Borromean windows of AAABC and its parts, in Gaussian wells

Particles move in the three-dimensional continuum at zero total momentum, with H = Σkᵢpᵢ² + gΣxᵢⱼ v(rᵢⱼ), p = −i∇ and v(r) = −exp(−r²). Here k = ħ²/2m is 1 for A, 1/3 for B and 1/10 for C, and x is 1.2 for AA, 1 for AB, 0.58 for AC and 0 for BC. Like particles are bosons. For AAA, AAB, AAC, ABC, AAAB, AAAC, AABC and AAABC, numbered as written, bound the critical g above which H has negative spectrum. Which can be bound while none of their parts is?

Bounds are rounded outwards (lower ones down, upper ones up), which can only narrow a proved window. The table's ratios come from the printed bounds, and are also rounded outwards.

Counting nodes at zero energy shows that p² + gv first binds at g₀ ∈ [2.684, 2.6841]. So a pair binds at g₀(kᵢ + kⱼ)/x, which is in [4.473, 4.474] for AA, [3.578, 3.579] for AB and [5.090, 5.091] for AC.
If the kinetic energy T is at least Σaᵢⱼpᵢⱼ², with each pᵢⱼ conjugate to rᵢⱼ, then H ≥ 0 for g ≤ g₀ min(a/x). The naive shares (kᵢ + kⱼ)/(number of bodies − 1) drop each pair's overall motion, and Hall and Post's (kᵢ + kⱼ)(mᵢ + mⱼ)/Σm do not. Better still, take a simplex with squared edges Dᵢⱼ, put (Dⱼₗ − Dᵢₗ)/2Dᵢⱼ of each spectator's pₗ into pᵢⱼ, match T whenever pᵢ = −pⱼ and the rest vanish, and tune D until a is nearly proportional to x. Shares and their equations are exact rationals, used unrounded, and decimals of a/x are rounded down. In the other direction, a trial state has negative energy above g = ⟨T⟩/⟨−Σxv⟩.

AAA. For AA, the naive a/x = 5/6 gives 2.236, and Hall and Post's 10/9 gives 2.982. A Gaussian with ⟨r²⟩ ≈ 3.00 has ⟨T⟩ ≤ 3.001 and ⟨Σxv⟩ ≤ −0.6928, so its energy is negative from g = 4.332.

AAB. For AA and AB, the naive a/x = (5/6, 2/3) gives 1.789, and Hall and Post's (2/3, 16/15) gives 1.789. Edges D₁₂ = 31 and D₁₃ = 23 give p₁₂ = (p₁ − p₂)/2 and p₁₃ = (p₁ − p₃)/2 − (4/23)p₂. Matching needs
a₁₂ + 0.9083 a₁₃ ≈ 2
(1/4) a₁₂ + 1.1063 a₁₃ ≈ 1.333
so T ≈ 1.139 p₁₂² + 0.9478 (p₁₃² + p₂₃²). Now a/x ≥ (0.9492, 0.9477), and nothing binds up to 2.543. A Gaussian with ⟨r²⟩ ≈ (3.63, 2.76) has ⟨T⟩ ≤ 2.251 and ⟨Σxv⟩ ≤ −0.6073, so its energy is negative from g = 3.707.

AAC. For AA and AC, the naive a/x = (5/6, 0.9482) gives 2.236, and Hall and Post's (5/18, 1.738) gives only 0.745. Edges D₁₂ = 12 and D₁₃ = 9 give p₁₂ = (p₁ − p₂)/2 and p₁₃ = (p₁ − p₃)/2 − (1/6)p₂. Matching needs
a₁₂ + (8/9) a₁₃ = 2
(1/4) a₁₂ + (10/9) a₁₃ = 11/10
so T = (7/5) p₁₂² + (27/40) (p₁₃² + p₂₃²). Now a/x ≥ (7/6, 1.163), and nothing binds up to 3.121. A Gaussian with ⟨r²⟩ ≈ (3.46, 2.69) has ⟨T⟩ ≤ 2.042 and ⟨Σxv⟩ ≤ −0.4482, so its energy is negative from g = 4.557.

ABC. For AB and AC, the naive a/x = (2/3, 0.9482) gives 1.789, and Hall and Post's (8/21, 1.490) gives only 1.022. Edges D₁₂ = 19, D₁₃ = 25 and D₂₃ = 22 give p₁₂ = (p₁ − p₂)/2 − (3/38)p₃, p₁₃ = (p₁ − p₃)/2 + (3/50)p₂ and p₂₃ = (p₂ − p₃)/2 + (3/22)p₁. Matching needs
a₁₂ + 0.1936 a₁₃ + 0.1322 a₂₃ ≈ 1.333
0.3352 a₁₂ + a₁₃ + 0.4050 a₂₃ ≈ 1.1
0.1773 a₁₂ + 0.3136 a₁₃ + a₂₃ ≈ 0.4333
so T ≈ 1.198 p₁₂² + 0.6976 p₁₃² + 0.002189 p₂₃². Now a/x ≥ (1.197, 1.202), and nothing binds up to 3.212. A Gaussian with ⟨r²⟩ ≈ (2.82, 3.43, 3.07) has ⟨T⟩ ≤ 1.416 and ⟨Σxv⟩ ≤ −0.3018, so its energy is negative from g = 4.692.

AAAB. For AA and AB, the naive a/x = (5/9, 4/9) gives 1.192, and Hall and Post's (5/9, 8/9) gives 1.491. Edges D₁₂ = 23 and D₁₄ = 17 give p₁₂ = (p₁ − p₂)/2 and p₁₄ = (p₁ − p₄)/2 − (3/17)(p₂ + p₃). Matching needs
(3/2) a₁₂ + (529/578) a₁₄ = 2
(1/2) a₁₂ + (699/578) a₁₄ = 4/3
so T = (1039/1176) (p₁₂² + p₁₃² + p₂₃²) + (289/392) (p₁₄² + p₂₄² + p₃₄²). Now a/x ≥ (0.7362, 0.7372), and nothing binds up to 1.975. A Gaussian with ⟨r²⟩ ≈ (3.47, 2.64) has ⟨T⟩ ≤ 3.603 and ⟨Σxv⟩ ≤ −1.250, so its energy is negative from g = 2.883.

AAAC. For AA and AC, the naive a/x = (5/9, 0.6321) gives 1.491, and Hall and Post's (10/39, 1.604) gives only 0.688. Edges D₁₂ = 33 and D₁₄ = 24 give p₁₂ = (p₁ − p₂)/2 and p₁₄ = (p₁ − p₄)/2 − (3/16)(p₂ + p₃). Matching needs
(3/2) a₁₂ + (121/128) a₁₄ = 2
(1/2) a₁₂ + (153/128) a₁₄ = 11/10
so T = (133/130) (p₁₂² + p₁₃² + p₂₃²) + (32/65) (p₁₄² + p₂₄² + p₃₄²). Now a/x ≥ (0.8525, 0.8488), and nothing binds up to 2.278. A Gaussian with ⟨r²⟩ ≈ (3.36, 2.53) has ⟨T⟩ ≤ 3.369 and ⟨Σxv⟩ ≤ −1.011, so its energy is negative from g = 3.333.

AABC. For AA, AB and AC, the naive a/x = (5/9, 4/9, 0.6321) gives 1.192, and Hall and Post's (2/9, 16/45, 1.390) gives only 0.596. Edges D₁₂ = 98, D₁₃ = 77, D₁₄ = 81 and D₃₄ = 65 give p₁₂ = (p₁ − p₂)/2, p₁₃ = (p₁ − p₃)/2 − (3/22)p₂ − (8/77)p₄, p₁₄ = (p₁ − p₄)/2 − (17/162)p₂ − (2/27)p₃ and p₃₄ = (p₃ − p₄)/2 + (2/65)(p₁ + p₂). Matching needs
a₁₂ + 0.8099 a₁₃ + 0.7319 a₁₄ ≈ 2
(1/4) a₁₂ + 1.1322 a₁₃ + 0.3305 a₁₄ + 0.2202 a₃₄ ≈ 1.333
(1/4) a₁₂ + 0.3657 a₁₃ + 1.1561 a₁₄ + 0.2817 a₃₄ ≈ 1.1
0.3138 a₁₃ + 0.3628 a₁₄ + a₃₄ ≈ 0.4333
so T ≈ 0.9860 p₁₂² + 0.8198 (p₁₃² + p₂₃²) + 0.4783 (p₁₄² + p₂₄²) + 0.002543 p₃₄². Now a/x ≥ (0.8216, 0.8197, 0.8246), and nothing binds up to 2.200. A Gaussian with ⟨r²⟩ ≈ (3.52, 2.82, 2.95, 2.39) has ⟨T⟩ ≤ 2.675 and ⟨Σxv⟩ ≤ −0.8332, so its energy is negative from g = 3.211.

AAABC. For AA, AB and AC, the naive a/x = (5/12, 1/3, 0.4741) gives 0.894, and Hall and Post's (5/24, 1/3, 1.303) gives only 0.559. Edges D₁₂ = 84, D₁₄ = 65, D₁₅ = 65 and D₄₅ = 49 give p₁₂ = (p₁ − p₂)/2, p₁₄ = (p₁ − p₄)/2 − (19/130)(p₂ + p₃) − (8/65)p₅, p₁₅ = (p₁ − p₅)/2 − (19/130)(p₂ + p₃) − (8/65)p₄ and p₄₅ = (p₄ − p₅)/2. Matching needs
(3/2) a₁₂ + 0.8350 a₁₄ + 0.8350 a₁₅ ≈ 2
(1/2) a₁₂ + 1.2504 a₁₄ + 0.3893 a₁₅ + (1/4) a₄₅ ≈ 1.333
(1/2) a₁₂ + 0.3893 a₁₄ + 1.2504 a₁₅ + (1/4) a₄₅ ≈ 1.1
0.4262 a₁₄ + 0.4262 a₁₅ + a₄₅ ≈ 0.4333
so T ≈ 0.7681 (p₁₂² + p₁₃² + p₂₃²) + 0.6432 (p₁₄² + p₂₄² + p₃₄²) + 0.3722 (p₁₅² + p₂₅² + p₃₅²) + 0.0005442 p₄₅². Now a/x ≥ (0.6400, 0.6431, 0.6417), and nothing binds up to 1.717. A Gaussian with ⟨r²⟩ ≈ (3.49, 2.75, 2.75, 2.11) has ⟨T⟩ ≤ 3.980 and ⟨Σxv⟩ ≤ −1.587, so its energy is negative from g = 2.508.

Sums of correlated Gaussians (their number and time in brackets) give upper bounds. A cluster also has negative spectrum once any part of it does, which gives the better upper bound 3.579 for ABC (from AB). The last column is the critical g relative to the g at which one of the cluster's pairs first binds, so it is at most 1.
cluster | critical g ≥ | ≤, small basis | ≤, large basis | ratio
AAA | 2.982 | 3.555 (8, 0.2 s) | 3.552 (32, 2.3 s) | [0.666, 0.795]
AAB | 2.543 | 3.040 (8, 0.1 s) | 3.027 (32, 1.1 s) | [0.710, 0.847]
AAC | 3.121 | 3.747 (8, 0.1 s) | 3.731 (32, 1 s) | [0.697, 0.835]
ABC | 3.212 | 3.702 (8, 0.1 s) | 3.584 (32, 0.5 s) | [0.897, 1.000]
AAAB | 1.975 | 2.508 (6, 0.2 s) | 2.495 (28, 3.9 s) | [0.551, 0.698]
AAAC | 2.278 | 2.903 (6, 0.2 s) | 2.887 (28, 3.6 s) | [0.509, 0.646]
AABC | 2.200 | 2.777 (10, 0.3 s) | 2.761 (48, 4.6 s) | [0.614, 0.772]
AAABC | 1.717 | 2.245 (6, 0.4 s) | 2.229 (28, 8.9 s) | [0.479, 0.623]
AAA is bound with no bound part for 3.552 < g ≤ 4.473. AAB is bound with no bound part for 3.027 < g ≤ 3.578. AAC is bound with no bound part for 3.731 < g ≤ 4.473. For ABC no window below the pair's 3.578 is proved. AAAB is bound with no bound part for 2.495 < g ≤ 2.543. AAAC is bound with no bound part for 2.887 < g ≤ 2.982. AABC has negative spectrum before any pair does, but AAB is only excluded up to 2.543, so which of them binds first is undecided. AAABC has negative spectrum before any pair does, but AAAB is only excluded up to 1.975, so which of them binds first is undecided.